Particular solutions in a notched hexagon

The vertices are A(0, 0), B(2, 0), C(5, 2), D(9, 4), E(8, 4) and F(0, 3), anticlockwise. Enclose the lowest eigenvalues of the continuum −∇² with hard walls.

Bounds are rounded outwards (lower ones down, upper ones up), and the relative error ε is rounded up.

In polar coordinates about a corner, with θ = 0 on the next side and continuous across the polygon, write [ν] = J_ν(1.28r) sin νθ. If ν is a multiple of 180°/angle, this vanishes on both adjacent sides. The sum u of the terms below solves −∇²u = 1.28²u exactly, and is fitted to be small on the walls. Every fit starts from an accurate finite-element estimate of the level.

corner | angle | terms | r, θ at (1.5, 1.5) | value there
A | 90° | −2.22[2] − 1.13[4] | 2.121, 45.0° | −1.0455
B | 146.31° | 2.02[1.230] − 0.67[2.461] − 1.33[3.691] | 1.581, 74.7° | 1.1953
C | 187.13° | 0.97[0.962] − 0.46[1.924] − 0.1[2.886] + 1.27[3.848] | 3.536, 161.6° | −0.5474
D | 26.57° | −1.93[6.776] | 7.906, 18.4° | −0.2382
E | 172.87° | 0.48[1.041] − 1.62[2.082] − 0.12[3.124] + 4.19[4.165] | 6.964, 13.9° | −0.8667
F | 97.13° | 5[1.853] + 1.83[3.707] | 2.121, 45.0° | 2.5024

side | u at its midpoint, corner by corner | proved bound on its size along the side
AB | −0.2830 − 1.1460 + 1.4396 = 0.0106 | 0.013
BC | −0.563 + 0.155 + 1.285 − 0.841 = 0.036 | 0.037
CD | −0.117 − 0.043 − 0.259 + 0.431 = 0.012 | 0.025
DE | −0.052 − 0.041 + 0.088 + 0.004 = −0.001 | 0.021
EF | 0.625 − 0.968 + 0.581 − 0.240 = −0.002 | 0.059
FA | 0.6189 − 0.4874 + 0.3733 − 0.4923 = 0.0125 | 0.018

On the disc of radius 1.5 about (1.5, 1.5), the angular mean of u is 1.000 J₀(1.28r), whose square integrates to 1.000²π×1.5²(J₀² + J₁²), with J₀ = 0.270 and J₁ = 0.581 at the rim. So ‖u‖ ≥ 1.70. Then ε = (wall maximum)√area/‖u‖ ≤ 0.059√17/1.70 ≤ 0.15, and Moler–Payne puts a level between 1.28²/(1 ± ε), in [1.42, 1.93]. It is λ₁, since finite elements prove λ₂ ≥ 2.97. Longer sums, with the wavenumber refitted, give:

terms | relative error ε | lower | upper | time
24 | 0.0059 | 1.671 | 1.692 | 0.5 s
32 | 0.00016 | 1.68070 | 1.68124 | 0.6 s
40 | 8.6×10⁻⁵ | 1.68082 | 1.68112 | 0.8 s
48 | 1.8×10⁻⁵ | 1.680940 | 1.681001 | 0.9 s

With one corner left out and all 40 terms placed at the others, ε is 0.037 without B (ν = 1.230), 0.0067 without C (ν = 0.962), 0.0030 without F (ν = 1.853), 3.5×10⁻⁵ without E (ν = 1.041), 2.7×10⁻⁵ without A (ν = 2) and 2.1×10⁻⁵ without D (ν = 6.776).

Higher levels are enclosed in the same way, and numbered by finite-element bounds on their neighbours.

level | the one before ≤ | the next ≥ | ε, 48 terms | enclosure
2 | 1.69 | 4.43 | 6.3×10⁻⁵ | 3.00512 to 3.00551
3 | 3.01 | 4.98 | 0.00033 | 4.5159 to 4.5189
4 | 4.52 | 6.02 | 7.8×10⁻⁵ | 5.07300 to 5.07380